Energy bounds for the spin-1 Heisenberg chain with bronze-mean bonds

An infinite chain has spins Sₙ of length 1 (ħ = 1). A bond of type A adds −Sₙ·Sₙ₊₁ to H, and one of type B adds Sₙ·Sₙ₊₁. The letters are those of the infinite word that A → AAAB, B → A generates. Bound the ground-state energy per site, e.

Bounds are rounded outwards (lower ones down, upper ones up). Gaps come from the printed bounds.

The word begins AAABAAABAAABAAAABAAABAAA. The letter counts transform by [[3, 1], [1, 0]], with leading eigenvalue (3 + √13)/2, so A and B have frequencies (1 + √13)/6 and (5 − √13)/6. Counting longer words in the substituted ones gives theirs likewise. Share each term equally among the windows of three spins that hold it. H is the sum of the windows' operators, so e is at least the mean of their lowest levels.

bonds | frequency | operator | lowest level
AA | (−2 + √13)/3 | −0.5 S₁·S₂ − 0.5 S₂·S₃ | −1
AB | (5 − √13)/6 | −0.5 S₁·S₂ + 0.5 S₂·S₃ | −√7/2 ≈ −1.3229
BA | (5 − √13)/6 | 0.5 S₁·S₂ − 0.5 S₂·S₃ | −√7/2 ≈ −1.3229

So e ≥ −1.1501.

On four spins equal shares give −1.1386. Shares may depend on the word, if they still add up along the chain. These optimized and rounded ones do better:

bonds | frequency | operator | lowest level
AAA | (−3 + √13)/2 | −0.25 S₁·S₂ − 0.5 S₂·S₃ − 0.25 S₃·S₄ | −1
AAB | (5 − √13)/6 | −0.25 S₁·S₂ − 0.75 S₂·S₃ + 0.5 S₃·S₄ | −1.7829
ABA | (5 − √13)/6 | 0 | 0
BAA | (5 − √13)/6 | 0.5 S₁·S₂ − 0.75 S₂·S₃ − 0.25 S₃·S₄ | −1.7829

So e ≥ −1.1315.

On five spins equal shares give −1.1280. These optimized and rounded ones do better:

bonds | frequency | operator | lowest level
AAAA | (−7 + 2√13)/3 | −0.5 S₂·S₃ − 0.5 S₃·S₄ | −1
AAAB | (5 − √13)/6 | 0 | 0
AABA | (5 − √13)/6 | −0.5 S₁·S₂ − 0.75 S₂·S₃ + 0.5 S₃·S₄ − 0.25 S₄·S₅ | −2.25277
ABAA | (5 − √13)/6 | −0.25 S₁·S₂ + 0.5 S₂·S₃ − 0.75 S₃·S₄ − 0.5 S₄·S₅ | −2.25277
BAAA | (5 − √13)/6 | 0 | 0

So e ≥ −1.1175.

From above, cut the chain into blocks in symmetrized ground states, so that cut bonds average to zero. For example, open blocks have ground energies −1.000 for A, −2.000 for B, −3.000 for AAA, −3.602 for AAB and −3.585 for ABA. Optimized cuts give e ≤ −0.697 for blocks of up to 2 spins, −0.882 for 4, −0.953 for 6, −0.994 for 8 and −1.017 for 10. With up to six, the main blocks are AABAA (32% of the spins), BAAAB (32%) and BAAA (12%). After 6 substitutions A and B become blocks of 1549 and 469 spins that tile the chain with the frequencies of A and B. On them, matrix-product states of bond dimension 16 have energies of at most −1704.46 and −514.88, so the mean energy over the mean length gives e ≤ −1.100.

In the optimized lower bounds below, each window may pass to the next any operator on their common spins, which can beat the shares printed above. A gap is the distance to −1.100, as a fraction of |e| ≈ 1.100.

spins | words | equal shares | gap | optimized | gap | time
3 | 3 | −1.1501 | 4.6% | −1.1501 | 4.6% | 0.1 s
4 | 4 | −1.1386 | 3.5% | −1.131 | 2.8% | 0.3 s
5 | 5 | −1.1280 | 2.5% | −1.1172 | 1.6% | 0.5 s
6 | 6 | −1.124 | 2.2% | −1.115 | 1.4% | 3 s

Hence −1.115 ≤ e ≤ −1.100. The lower bound comes from the optimized windows of six spins in this table, by a separate certificate that is not printed.